Raising a lower bound a few operators at a time: one C–H σ bond and one lone pair of oxirane with its C2–H7 bond stretched to 1.25 Å

Oxirane (C₂H₄O, SMILES C1CO1, with its heavy atoms numbered from the left), with its C2–H7 bond stretched from 1.08 to 1.25 Å. We keep 4 electrons in 3 delocalized RHF/6-31G* orbitals, named by their main parts, and freeze the other 20. Filled in the mean field: 1 = sp(C2→H7) + s(H7) − p(O), 2 = s(H7) + p(O). Empty: 3 = sp(C2→H7) − s(H7).

Let a_p and b_p remove an up and a down electron from orbital p, and E_pq = a_p†a_q + b_p†b_q. Then H = Σ h_pq E_pq + ½ Σ (pq|rs) (E_pq E_rs − δ_qr E_ps) is defined by these rounded integrals, with h_pq = h_qp and (pq|rs) = (qp|rs) = (rs|pq). Any others are set to zero. That can drop small repulsion integrals, apart from their mean field, which we add to h. With that and the rounding, this H is only a model of the active space. Energies are in millihartree.
h11 = −1868, h22 = −1776, h33 = −1136, h12 = 42, h13 = −91, h23 = −53
(11|11) = 547, (11|22) = 394, (11|33) = 552, (22|22) = 620, (22|33) = 342, (33|33) = 614
(12|12) = 121, (13|13) = 132, (23|23) = 38
(11|12) = 84, (11|13) = 29, (11|23) = −4, (22|12) = −125, (22|13) = 12, (22|23) = 51, (33|12) = 119, (33|13) = 11, (33|23) = −26
(12|13) = −10, (12|23) = −37, (13|23) = 58

E₀ is the lowest energy of this finite-basis H for N↑ = 2 up and N↓ = 2 down electrons. Write u_p = a_p†a_p and d_p = b_p†b_p for the occupations. ⟨H⟩ is linear in the moments, the expectation values of normal-ordered products, which make up the reduced density matrices (RDMs). As H is real, we can take the state to be real, so that a product and its adjoint have the same moment. We also average every state over exchanging up and down, so that ⟨d1⟩ = ⟨u1⟩ and so on. Minimizing ⟨H⟩ over all values of the moments that meet a chosen set of necessary conditions is a semidefinite program, and gives a lower bound (the variational 2-RDM method, or bootstrap).

The N-representability conditions that we impose are:
- Sum rules: ⟨(N↑ − 2)X⟩ = ⟨(N↓ − 2)X⟩ = 0, where X is 1, a_p†a_q or b_p†b_q.
- Box bounds: a product of occupations has a moment between 0 and 1, and any other moment is within ±0.5.
- ⟨A†A⟩ ≥ 0 for each single operator A that is a product of one or two creators or annihilators.
- The square O†O has ⟨O†O⟩ ≥ 0 for every real combination O of the operators in a chosen basis, so that their moment matrix ⟨A†B⟩ is positive semidefinite. It has a block for each way of changing N↑ and N↓, up to exchanging them: a†a (with b†b and 1), a†b, aa, ba, a†a†, a†b†, a and a†. Complete blocks give the P (pair), Q (hole pair) and G (particle–hole) conditions. With only two holes, Q alone would already be exact.

This H is small enough to diagonalize, so we do that first. To make a trial state, we take the main kets of the exact lowest state, and optimize and round their amplitudes. This trial state, which we don't normalize, gives an upper bound. In its kets, pq creates the singlet pair a_p†b_q† + a_q†b_p†, and pp creates a_p†b_p†.
ψ = 200|11 22⟩ − 18|22 33⟩ + 9|12 33⟩ − 6|11 33⟩
Its energy is U ≈ −4805.500, and its correlation energy, counted from its first ket, is 18.5. The orbitals hold 1.98, 1.99 and 0.03 electrons. By the gap we mean U minus the lower bound, and by a gain or loss a rise or fall of the lower bound. We also solve with complete blocks beforehand, and use that bound and E₀ to judge our progress and decide when to stop.

We start with an empty basis. The bound is then −6812.

At each step we look for single operators or small groups that would rule out the current minimizer, and shortlist them, mainly by cheap estimates that use ψ. We try each candidate by solving again, and keep the one that raises the bound most per operator. Those that we show or work through are picked afterwards: the winner, and a sample that favours large gains and violations. Choices are made before rounding, and ties or very near ties are broken arbitrarily. Gains, losses and computed bounds follow from the rounded gaps, so a very small gain or loss shows as zero. Moments, matrix entries, weights and other diagnostics are each rounded from unrounded values, so they can disagree in the last digits, or show as zero when small. Numbers are computed in floating point unless they are called proved. Proved bounds are rounded outwards, and the windows between them come from the printed numbers, as do percentages. By the minimizer we mean the optimal moments, taken near their analytic centre if they aren't unique.

The dual solution is a certificate: it writes ⟨H⟩ as the bound plus nonnegative terms, such as weighted squares. A term's slack is its value in ψ, so the slacks add up to the gap and show where the bound, or ψ, falls short. In a tight certificate, an operator's square can therefore have a large weight only if the operator nearly annihilates ψ. A certificate's split into squares isn't unique, so squares that we quote in different places can come from different splits. In tables, O combines the new operators, and perhaps some already in the basis, so that its square has a negative average at the minimizer.

Step 1. The gap is 2006. We try 22 candidates, and show 8.
The off-diagonal moments that lower the minimizer's energy most, relative to ψ, are ⟨d2a1†a2⟩ = 0.5 (0.00 in ψ; coefficient −500 in ⟨H⟩, counting every term with this moment), ⟨d3a1†a2⟩ = −0.5 (−0.01 in ψ; coefficient 476 in ⟨H⟩) and ⟨d1a1†a2⟩ = −0.5 (0.00 in ψ; coefficient 336 in ⟨H⟩).
add | O | ⟨O†O⟩ | in ψ | gain
a1†a2, b2†b1, d3 | a1†a2 + 0.8 b2†b1 + 0.8 d3 | −1.9 | 0.01 | 462
u3, b1†b2 | u3 + b1†b2 | −1.0 | 0.01 | 341
u3, b2†b1 | u3 + b2†b1 | −1.0 | 0.01 | 341
a1†b1, a2†b1, a2†b2 | a2†b1 + a2†b2 − 0.9 a1†b1 | −3.3 | <0.01 | 686
a1†b3, a2†b1, a2†b2 | a2†b1 + a2†b2 + 0.9 a1†b3 | −3.3 | 0.01 | 659
b3a1, b3a2, b1a3 | b3a1 + b3a2 + b1a3 | −3.0 | 0.01 | 589
a1†b2†, a2†b1†, a2†b2† | a2†b2† − 0.9 a1†b2† − 0.9 a2†b1† | −3.5 | <0.01 | 686
a1†b2†, a2†b2† | a1†b2† − a2†b2† | −1.5 | <0.01 | 565
We keep a1†b2† and a2†b2†. The operator a1†b2† − 1.9 a2†b2† puts an electron into the combination of orbitals φ1 − 1.9φ2 (where φ_p is orbital p), which already holds 1.00 up electrons. So its square averages to only 0.00014 in ψ, against 0.0020 for a1†b2† alone. The new certificate has a1†b2† in the square of a1†b2† − 0.82 a2†b2†, with weight 550.

Step 2. The gap is 1441. We try 22 candidates, and show 7.
Terms with most slack, taking at most one from each block: 264(0.5 + ⟨a1†b3†b1a3⟩) has 132; 242(0.5 + ⟨a1†b1†b2a2⟩) has 122.
Off the diagonal, the energy is lowered most by ⟨d3a1†a2⟩ = −0.5 (−0.01 in ψ; coefficient 476 in ⟨H⟩), ⟨a1†b3†b1a3⟩ = −0.5 (0.00 in ψ; coefficient 264 in ⟨H⟩) and ⟨a1†b1†b2a2⟩ = −0.5 (0.00 in ψ; coefficient 242 in ⟨H⟩).
The minimizer has ⟨a1†b3†b1a3⟩ = −0.5 (0.00 in ψ; coefficient 264 in ⟨H⟩), ⟨u1⟩ = 1, ⟨u3⟩ = 0, ⟨u1d1⟩ = 1 and ⟨u3d3⟩ = 0. For O = a1†b1 − a3†b3,
⟨O†O⟩ = [⟨u1⟩ − ⟨u1d1⟩] + [⟨u3⟩ − ⟨u3d3⟩] + 2⟨a1†b3†b1a3⟩ = 0.00 + 0.00 − 1.00 = −1.00, against less than 0.01 in ψ.
Adding a1†b1 and a3†b3 would constrain ⟨a1†b3†b1a3⟩, whose box-bound term has slack 132. They gain 132.
Other candidates:
add | O | ⟨O†O⟩ | in ψ | gain
a1†a2, b1†b2, d3 | a1†a2 + b1†b2 + d3 | −3.0 | 0.02 | 315
b3a2, b1a3, b2a3 | b3a2 + b1a3 + b2a3 | −3.0 | 0.01 | 224
a1†b1† | a1†b1† − a1†b2† | −1.0 | <0.01 | 191
a2†b1† | a1†b2† + a2†b1† | −1.0 | 0.01 | 121
a2†b3† | a2†b2† + a2†b3† | −1.5 | <0.01 | 239
a3†b2† | a2†b2† + a3†b2† | −1.5 | <0.01 | 181
We keep a2†b3†, which puts a pair into s(H7) + p(O) and sp(C2→H7) − s(H7). Since a2†b3† puts an electron into the nearly full s(H7) + p(O), it nearly annihilates ψ, and its square averages to about 0 there. The new certificate has a2†b3† in the square of a2†b3† + 0.75 a2†b2† − 0.51 a1†b2†, with weight 146, and its cross terms with a2†b3† supply all of the coefficient −148 of ⟨a1†b2†b3a2⟩ in ⟨H⟩.

Step 3. The gap is 1202. We try 22 candidates, and show 11.
(a) The minimizer has ⟨d1a1†a3⟩ = −0.5 (0.00 in ψ; coefficient 116 in ⟨H⟩), ⟨a1†a3⟩ = 0.25 (0.00 in ψ; coefficient −364 in ⟨H⟩), ⟨a1†b3†b1a3⟩ = −0.5 (0.00 in ψ; coefficient 264 in ⟨H⟩), ⟨u1⟩ = 1, ⟨u3⟩ = 0, ⟨u1d1⟩ = 1 and ⟨u1d3⟩ = 0. For O = a1†b1† + 0.9 a1†b3† + 0.9 a3†b1†,
⟨O†O⟩ = [1 − 2⟨u1⟩ + ⟨u1d1⟩] + 1.62[1 − ⟨u1⟩ − ⟨u3⟩ + ⟨u1d3⟩] + 3.6[⟨d1a1†a3⟩ − ⟨a1†a3⟩] + 1.62⟨a1†b3†b1a3⟩ = 0.00 + 0.00 − 2.70 − 0.81 = −3.51, against 0.01 in ψ.
Adding a1†b1†, a1†b3† and a3†b1† would constrain ⟨a1†b3†b1a3⟩, ⟨a1†b1†b2a2⟩, ⟨a1†b3†b2a3⟩, ⟨a1†b3†b2a2⟩ and 5 more, whose box-bound terms have slack 132 + 122 + 116 + 74 + 169 = 613. They gain 771, and separately they gain 211, 118 and 210.
(b) The minimizer has ⟨a1†b2†b1a3⟩ = 0.5 (0.00 in ψ; coefficient −40 in ⟨H⟩), ⟨u2⟩ = 1 and ⟨u1d2⟩ = 1. For O = a1†b2† − a3†b1†,
⟨O†O⟩ = [1 − ⟨u1⟩ − ⟨u2⟩ + ⟨u1d2⟩] + [1 − ⟨u1⟩ − ⟨u3⟩ + ⟨u1d3⟩] − 2⟨a1†b2†b1a3⟩ = 0.00 + 0.00 − 1.00 = −1.00, against less than 0.01 in ψ.
Adding a3†b1† would constrain ⟨a1†b3†b2a3⟩, ⟨a1†b3†b2a2⟩ and ⟨a1†b2†b1a3⟩, whose box-bound terms have slack 116 + 74 + 20 = 210. It gains 210.
(c) The minimizer has ⟨a2†b3†b2a3⟩ = −0.5 (0.00 in ψ; coefficient 76 in ⟨H⟩) and ⟨u2d3⟩ = 0. For O = a2†b3† + a3†b2†,
⟨O†O⟩ = 2[1 − ⟨u2⟩ − ⟨u3⟩ + ⟨u2d3⟩] + 2⟨a2†b3†b2a3⟩ = 0.00 − 1.00 = −1.00, against 0 in ψ.
Adding a3†b2† would constrain ⟨a2†b3†b2a3⟩ and ⟨d2a1†a3⟩, whose box-bound terms have slack 38 + 18 = 56. It gains 54.
Gains from other candidates: a1†a2, u3 and b1†b2 → 315; a1†b1 and a3†b3 → 132; b3a1, b3a2 and b2a3 → 224; a1†b1† → 211; a1†b1†, a3†b2† and a3†b3† → 534; a1†b3† → 118; a2†b1† → 137; a3†b3† → 148.
We keep a1†b1†, a1†b3† and a3†b1†. The operator a1†b1† − 1.9 a1†b2† puts an electron into the combination of orbitals φ1 − 1.9φ2, which already holds 1.00 down electrons. So its square averages to only 0.000020 in ψ, against 0.0080 for a1†b1† alone. The new certificate has a1†b1† in the square of a1†b1† − 0.59 a1†b2† + 0.37 a2†b2† + 0.07 a1†b3† + …, with weight 327, and its cross terms with a1†b1† supply all of the coefficient 242 of ⟨a1†b1†b2a2⟩ in ⟨H⟩.

Step 4. The gap is 431. We try 22 candidates, and show 8.
Off the diagonal, the energy is lowered most by ⟨a1†a3⟩ = 0.5 (0.00 in ψ; coefficient −364 in ⟨H⟩), ⟨a1†b2†b1a2⟩ = −0.5 (0.00 in ψ; coefficient 242 in ⟨H⟩), ⟨a1†b1†b3a3⟩ = −0.5 (−0.09 in ψ; coefficient 264 in ⟨H⟩) and ⟨a1†b2†b3a3⟩ = −0.5 (−0.04 in ψ; coefficient 232 in ⟨H⟩).
The minimizer has ⟨a1†a3⟩ = 0.5 (0.00 in ψ; coefficient −364 in ⟨H⟩), ⟨u1⟩ = 1, ⟨u2⟩ = 1, ⟨u3⟩ = 0, ⟨u1d2⟩ = 1, ⟨u2d3⟩ = 0 and ⟨d2a1†a3⟩ = 0. For O = a1†b2† + a3†b2†,
⟨O†O⟩ = [1 − ⟨u1⟩ − ⟨u2⟩ + ⟨u1d2⟩] + [1 − ⟨u2⟩ − ⟨u3⟩ + ⟨u2d3⟩] + 2[⟨d2a1†a3⟩ − ⟨a1†a3⟩] = 0.00 + 0.00 − 1.00 = −1.00, against less than 0.01 in ψ.
Adding a3†b2† would constrain ⟨a2†b3†b2a3⟩ and ⟨a1†a3⟩, whose box-bound terms have slack 38 + 1 = 39. It gains 40.
Other candidates:
add | O | ⟨O†O⟩ | in ψ | gain
a2†a3, b2†b3 | a2†a3 + b2†b3 | −1.0 | 0.01 | 38
a1†b1, a2†b2 | a1†b1 − a2†b2 | −1.0 | 0.01 | 121
a1†b3, a3†b3 | a1†b3 + a3†b3 | −1.0 | 0.01 | 2
b1a1, b3a3 | b3a3 + 0.4 b1a1 | −0.24 | 0.10 | 118
a2†b1† | a1†b2† + a2†b1† | −1.0 | 0.01 | 123
a2†b1†, a3†b2†, a3†b3† | a1†b2† + 0.8 a2†b1† + 0.5 a3†b2† + 0.5 a3†b3† | −1.9 | 0.17 | 431
a3†b3† | a1†b1† + a1†b2† + 0.7 a3†b3† | −0.91 | 0.32 | 267
We keep a3†b3†, which puts a pair into sp(C2→H7) − s(H7). To see why a1†b1† and a3†b3† go together, note that a1†b1†|22 33⟩ = a3†b3†|11 22⟩. These kets have amplitudes −18 and 200 in ψ, so they cancel in a1†b1† + 0.09 a3†b3†. Its square averages to 0 in ψ, against 0.0080 for a1†b1† alone. The new certificate has a3†b3† in the square of a1†b1† + 0.88 a1†b2† + 0.29 a2†b2† + 0.14 a3†b3† + …, with weight 914, and its cross terms with a3†b3† supply all of the coefficient 264 of ⟨a1†b1†b3a3⟩ in ⟨H⟩.

Step 5. The gap is 163.6. We try 22 candidates, and show 7.
The minimizer has ⟨d3a1†a3⟩ = 0.5 (0.00 in ψ; coefficient 44 in ⟨H⟩), ⟨u1⟩ = 0.99, ⟨u3⟩ = 0.01 and ⟨u1u3⟩ = 0.00. For O = u3 − 0.9 b1†b3 − 0.3 b3†b1,
⟨O†O⟩ = ⟨u3⟩ + 0.81[⟨u3⟩ − ⟨u1u3⟩] + 0.09[⟨u1⟩ − ⟨u1u3⟩] − 2.4⟨d3a1†a3⟩ = 0.01 + 0.01 + 0.09 − 1.20 = −1.09, against 0.11 in ψ.
Adding u3, b1†b3 and b3†b1 would constrain ⟨d3a1†a3⟩, whose box-bound term has slack 4. They gain 3.9. The new minimizer satisfies this square mainly by moving ⟨d3a1†a3⟩ from 0.5 to 0.01.
Other candidates:
add | O | ⟨O†O⟩ | in ψ | gain
a1†a3, d3 | a1†a3 − d3 | −1.0 | 0.02 | 3.9
a2†a1, b2†b1 | a2†a1 + b2†b1 | −1.0 | 0.01 | 120.1
a2†a3, b2†b3 | a2†a3 + b2†b3 | −1.0 | 0.01 | 37.8
a1†b1, a2†b2 | a1†b1 − a2†b2 | −1.0 | 0.01 | 120.4
a2†b1, a2†b3 | a2†b1 − a2†b3 | −1.0 | <0.01 | 4.0
a2†b1† | a2†b1† + a2†b3† | −1.0 | <0.01 | 125.6
We keep a2†b1†. Note that a2†b1†|12 33⟩ = −a3†b3†|11 22⟩. These kets have amplitudes 9 and 200 in ψ, so they cancel in a2†b1† + 0.045 a3†b3†. Its square averages to 0 in ψ, against 0.0020 for a2†b1† alone. The new certificate has a2†b1† in the square of a2†b1† − 0.2 a2†b2† + 0.08 a1†b2† + 0.04 a3†b3† + …, with weight 1513, and its cross terms with a2†b1† supply all of the coefficient 242 of ⟨a1†b2†b1a2⟩ in ⟨H⟩.

Step 6. The gap is 38.0. We try 5 candidates, and show 4.
(a) The minimizer has ⟨a2†b3†b2a3⟩ = −0.5 (0.00 in ψ; coefficient 76 in ⟨H⟩) and ⟨u2d3⟩ = 0.01. For O = b3a2 + b2a3,
⟨O†O⟩ = 2⟨u2d3⟩ + 2⟨a2†b3†b2a3⟩ = 0.02 − 1.00 = −0.98, against 0.02 in ψ.
Adding b3a2 and b2a3 would constrain ⟨a2†b3†b2a3⟩, whose box-bound term has slack 38.0. They gain 37.2.
(b) The minimizer has ⟨u2⟩ = 1.00, ⟨u3⟩ = 0.01, ⟨u2d2⟩ = 0.99 and ⟨u3d3⟩ = 0.01. For O = a2†b2 − a3†b3,
⟨O†O⟩ = [⟨u2⟩ − ⟨u2d2⟩] + [⟨u3⟩ − ⟨u3d3⟩] + 2⟨a2†b3†b2a3⟩ = 0.01 + 0.00 − 1.00 = −0.99, against less than 0.01 in ψ.
Adding a2†b2 and a3†b3 would constrain ⟨a2†b3†b2a3⟩, whose box-bound term has slack 38.0. They gain 38.0.
(c) The minimizer has ⟨u2u3⟩ = 0.01. For O = a2†a3 + b2†b3,
⟨O†O⟩ = 2[⟨u3⟩ − ⟨u2u3⟩] + 2⟨a2†b3†b2a3⟩ = 0.00 − 1.00 = −1.00, against 0.01 in ψ.
Adding a2†a3 and b2†b3 would constrain ⟨a2†b3†b2a3⟩, whose box-bound term has slack 38.0. They gain 37.8.
Gains from other candidates: a3†b2† → 38.0.
We keep a3†b2†, which puts a pair into s(H7) + p(O) and sp(C2→H7) − s(H7). Since a3†b2† puts an electron into the nearly full s(H7) + p(O), it nearly annihilates ψ, and its square averages to about 0 there. The new certificate has a3†b2† in the square of a3†b2† + 0.11 a2†b2† − 0.09 a3†b1† + 0.06 a2†b3† + …, with weight 686, and its cross terms with a3†b2† supply all of the coefficient 76 of ⟨a2†b3†b2a3⟩ in ⟨H⟩.

With 9 operators added, the bound is −4805.510 and the gap is 0.010. We stop here, because little is left to gain in this way.

Completing every block, which gives all of P, Q and G, would leave a gap of 0.010. Adding the T1 and T2 conditions as well, ⟨O†O + OO†⟩ ≥ 0 for every cubic O, would leave 0.010.

To see which of the first 5 choices still matter, we take each out of the final basis in turn:
operators | gain when added | loss if removed now
a1†b2†, a2†b2† | 565 | 1115
a2†b3† | 239 | 38.0
a1†b1†, a1†b3†, a3†b1† | 771 | 878
a3†b3† | 267 | 269.5
a2†b1† | 125.6 | 121.6

For a proof in whole numbers, we take the conditions that we chose, and leave out operators or split blocks wherever that loses little. We then search for whole numbers near their sum-of-squares certificate for 20⟨H⟩, by lattice reduction and simulated annealing. Each Gram matrix Z below is given by its lower triangle. It is positive semidefinite, since in Gaussian elimination every pivot is positive, and so Σ Z_AB ⟨A†B⟩ ≥ 0.

a2†b2†: 37997
a1†b2†: −6149 30279
a2†b1†: −6091 2420 30257
a1†b1†: 2420 −1946 −1934 30092
a3†b1†: −701 −214 467 446 14684
a1†b3†: −779 413 −186 314 2640 14639
a2†b3†: 1563 −702 118 −175 1142 −1251 13702
a3†b2†: 1517 −38 −778 −225 −1229 1178 760 13666
a3†b3†: 760 1158 1162 2640 20 20 29 −29 371
Pivots: 37997, 29284, 29210, 29781, 14655, 14141, 13389, 13286, 0.009

Sum rules: (N↑ − 2)(44815 + 7796 u1 + 4880 a1†a2 + 3920 a1†a3 + 3124 u2 + 480 a2†a3 + 9004 u3 − 19152 d1 + 14480 b1†b2 + 800 b1†b3 − 25597 d2 − 2080 b2†b3 + 11909 d3)
Subtract the averages of all these from 20⟨H⟩. For example, these coefficients of 20⟨H⟩ split as follows:
⟨a1†a2⟩: 3360 = 37200 (a†b†) − 33840 (sum rules)
⟨d1a1†a2⟩: 6720 = −7760 (a†b†) + 14480 (sum rules)
⟨u3a1†a2⟩: 4880 = 4880 (sum rules)
⟨a1†b2†b1a2⟩: 4840 = 4840 (a†b†)
⟨a1†b1†b2a2⟩: 4840 = 4840 (a†b†)
⟨d2a1†a2⟩: −10000 = −24480 (a†b†) + 14480 (sum rules)
⟨d3a1†a2⟩: 9520 = −4960 (a†b†) + 14480 (sum rules)
⟨a1†b1†b3a3⟩: 5280 = 5280 (a†b†)
⟨a1†b2†b3a3⟩: 4640 = 4640 (a†b†)
⟨a2†b2†b3a3⟩: 1520 = 1520 (a†b†)
The remainder is −96057 − 27⟨u2⟩ − 27⟨u1d2⟩ + 32⟨u2u3⟩, which by the box bounds is at least −96111.
So E₀ ≥ −96111/20. The computed bound was −4805.510, so this shorter proof gives up 0.040.

With the trial state, we have proved −4805.550 ≤ E₀ ≤ −4805.499, a window of 0.051, or 0.28% of ψ's correlation energy. Our earlier diagonalization gave E₀ ≈ −4805.510, so the lower bound is off by 0.040 and the upper by 0.011.